Handy–Bessis bounds for a superconducting island with Josephson energy −20 cos φ + 0.6 sin 2φ − 3 sin 3φ

A superconducting island has H = 4n² + V in units of its charging energy e²/2C, with V = −20 cos φ + 0.6 sin 2φ − 3 sin 3φ. The phase φ has period 2π, and n = −i d/dφ counts Cooper pairs, with no cut-off. V has a local minimum of −21.1 at φ ≈ 0.266; a local maximum of 21.8 at φ ≈ −2.83. Bound the lowest level, E₀.

Bounds, including derived ones, are rounded outwards (lower ones down, upper ones up). Widths come from the printed numbers.

The lowest state has no node, so cₜ = ∫ψ cos tφ dφ and sₜ = ∫ψ sin tφ dφ are the moments of a positive measure. For a test function h, (H − E)h = R with
  R = −4h″ + (−20 cos φ + 0.6 sin 2φ − 3 sin 3φ − E)h.
At E = E₀, ∫Rψ dφ = 0. Taking h = cos tφ and sin tφ gives
  −10cₜ₊₁ + [4t² − E]cₜ − 10cₜ₋₁ − 1.5sₜ₊₃ + 0.3sₜ₊₂ − 0.3sₜ₋₂ + 1.5sₜ₋₃ = 0
  1.5cₜ₊₃ − 0.3cₜ₊₂ + 0.3cₜ₋₂ − 1.5cₜ₋₃ − 10sₜ₊₁ + [4t² − E]sₜ − 10sₜ₋₁ = 0
With c₀ = 1, in terms of E, c₁, s₁, c₂, s₂ and c₃,
  s₃ = (−5E − 100c₁ + 3s₂)/15
  c₄ = (−3c₁ − 40s₁ + 10Es₁ + 15c₂ + 100s₂ + 3c₃)/15
  s₄ = (−500 − 5E + 100c₁ − 50Ec₁ + 15s₁ − 500c₂ − 72s₂)/75
  c₅ = (−45 − 500E − 9784c₁ + 1380s₁ + 30Es₁ + 45c₂ − 1800s₂ + 150Es₂ + 9c₃)/225
  s₅ = (−500 − 5E − 2400c₁ − 50Ec₁ − 360s₁ + 3500c₂ − 250Ec₂ − 72s₂ − 2500c₃)/375

Their Toeplitz matrix must be positive. Where that fails, some h has R > 0, which the integral above forbids at E₀. At E = −15.4,
  h = 69 + 50 cos φ + 16 sin φ + 30 cos 2φ + cos 3φ + 10 sin 3φ
  h″ = −50 cos φ − 16 sin φ − 120 cos 2φ − 9 cos 3φ − 90 sin 3φ
  R = 547.6 − 702.2 cos φ + 280.1 sin φ + 408 cos 2φ − 293.6 sin 2φ − 253.4 cos 3φ + 322 sin 3φ + 14 cos 4φ − 166 sin 4φ − 3 cos 5φ − 44.7 sin 5φ + 15 cos 6φ − 1.5 sin 6φ
R is positive, with minimum 3.2 at φ ≈ 0.164. As h > 0 too, the local energy E + R/h exceeds E, and E₀ > −15.4 (Barta).
At E = −12,
  h = −10 − 25 cos φ − 10 cos 2φ − cos 3φ − 2 sin 3φ
  h″ = 25 cos φ + 40 cos 2φ + 9 cos 3φ + 18 sin 3φ
  R = 133 − 100.6 cos φ + 7.8 sin φ − 20 cos 2φ + 51.5 sin 2φ + 52 cos 3φ − 73.5 sin 3φ + 10 cos 4φ + 54.5 sin 4φ + 0.6 cos 5φ + 14.7 sin 5φ − 3 cos 6φ + 1.5 sin 6φ
R is positive, with minimum 1.8 at φ ≈ 0.878. Here h changes sign at φ ≈ −1.67 and 1.49. Kept only where h < 0, so that hR < 0, the test function is a trial state of energy below E, so E₀ < −12.
The table has the best bounds found as more moments are used, each with an exactly checked h. Diagonalization guides the search for E. The interval's width is relative to the first excitation energy, E₁ − E₀ ≈ 11.6.

moments up to | matrix size | E₀ | width | seconds
harmonic 4 | 5 | [−19.3, 0.3] | 1.7 | 0.03
harmonic 6 | 7 | [−15.1, −12.8] | 0.20 | 0.04
harmonic 8 | 9 | [−14.13, −13.96] | 0.015 | 0.05
harmonic 10 | 11 | [−14.0503, −14.0416] | 7.5×10⁻⁴ | 0.07
harmonic 12 | 13 | [−14.04615, −14.04587] | 2.4×10⁻⁵ | 0.09
harmonic 14 | 15 | [−14.0460136, −14.0460066] | 6.0×10⁻⁷ | 0.1
harmonic 16 | 17 | [−14.0460102, −14.0460099] | 2.6×10⁻⁸ | 0.2

Let E* be the lowest level for V = −20 cos φ + 0.6 sin 2φ − 1.5 sin 3φ. With test functions h,
  R = −4h″ + (−20 cos φ + 0.6 sin 2φ − 1.5 sin 3φ − E)h
  −10cₜ₊₁ + [4t² − E]cₜ − 10cₜ₋₁ − 0.75sₜ₊₃ + 0.3sₜ₊₂ − 0.3sₜ₋₂ + 0.75sₜ₋₃ = 0
  0.75cₜ₊₃ − 0.3cₜ₊₂ + 0.3cₜ₋₂ − 0.75cₜ₋₃ − 10sₜ₊₁ + [4t² − E]sₜ − 10sₜ₋₁ = 0
  s₃ = (−10E − 200c₁ + 6s₂)/15
  c₄ = (−6c₁ − 80s₁ + 20Es₁ + 15c₂ + 200s₂ + 6c₃)/15
  s₄ = (−1000 − 20E − 100Ec₁ + 30s₁ − 1000c₂ − 63s₂)/75
At E = −14.7,
  h = 14.2 + 13 cos φ + sin φ + 6 cos 2φ + cos 3φ + sin 3φ
  h″ = −13 cos φ − sin φ − 24 cos 2φ − 9 cos 3φ − 9 sin 3φ
  R = 77.99 − 100.3 cos φ + 17.8 sin φ + 43.45 cos 2φ − 21.23 sin 2φ − 9.6 cos 3φ + 33.3 sin 3φ − 9.25 cos 4φ − 17.95 sin 4φ − 0.3 cos 5φ − 4.2 sin 5φ + 0.75 cos 6φ − 0.75 sin 6φ
R is positive, with minimum 1.4 at φ ≈ 0.112. Also h > 0, so E* > −14.7.
At E = −13,
  h = −6 − 13 cos φ − 4 cos 2φ + 0.4 sin 2φ − cos 3φ − 0.6 sin 3φ
  h″ = 13 cos φ + 16 cos 2φ − 1.6 sin 2φ + 9 cos 3φ + 5.4 sin 3φ
  R = 52.57 − 61.48 cos φ − 4.6 sin φ + 24 cos 2φ + 23.75 sin 2φ − 9 cos 3φ − 28.3 sin 3φ + 9.88 cos 4φ + 14.55 sin 4φ + 0.48 cos 5φ + 2.7 sin 5φ − 0.45 cos 6φ + 0.75 sin 6φ
R is positive, with minimum 2.4 at φ ≈ −0.481. Here h changes sign at φ ≈ −1.84 and 1.76, so E* < −13.
Moments up to harmonic 16 put E* in [−13.9519407, −13.9519406], and E* − E₀ in [0.0940692, 0.0940696].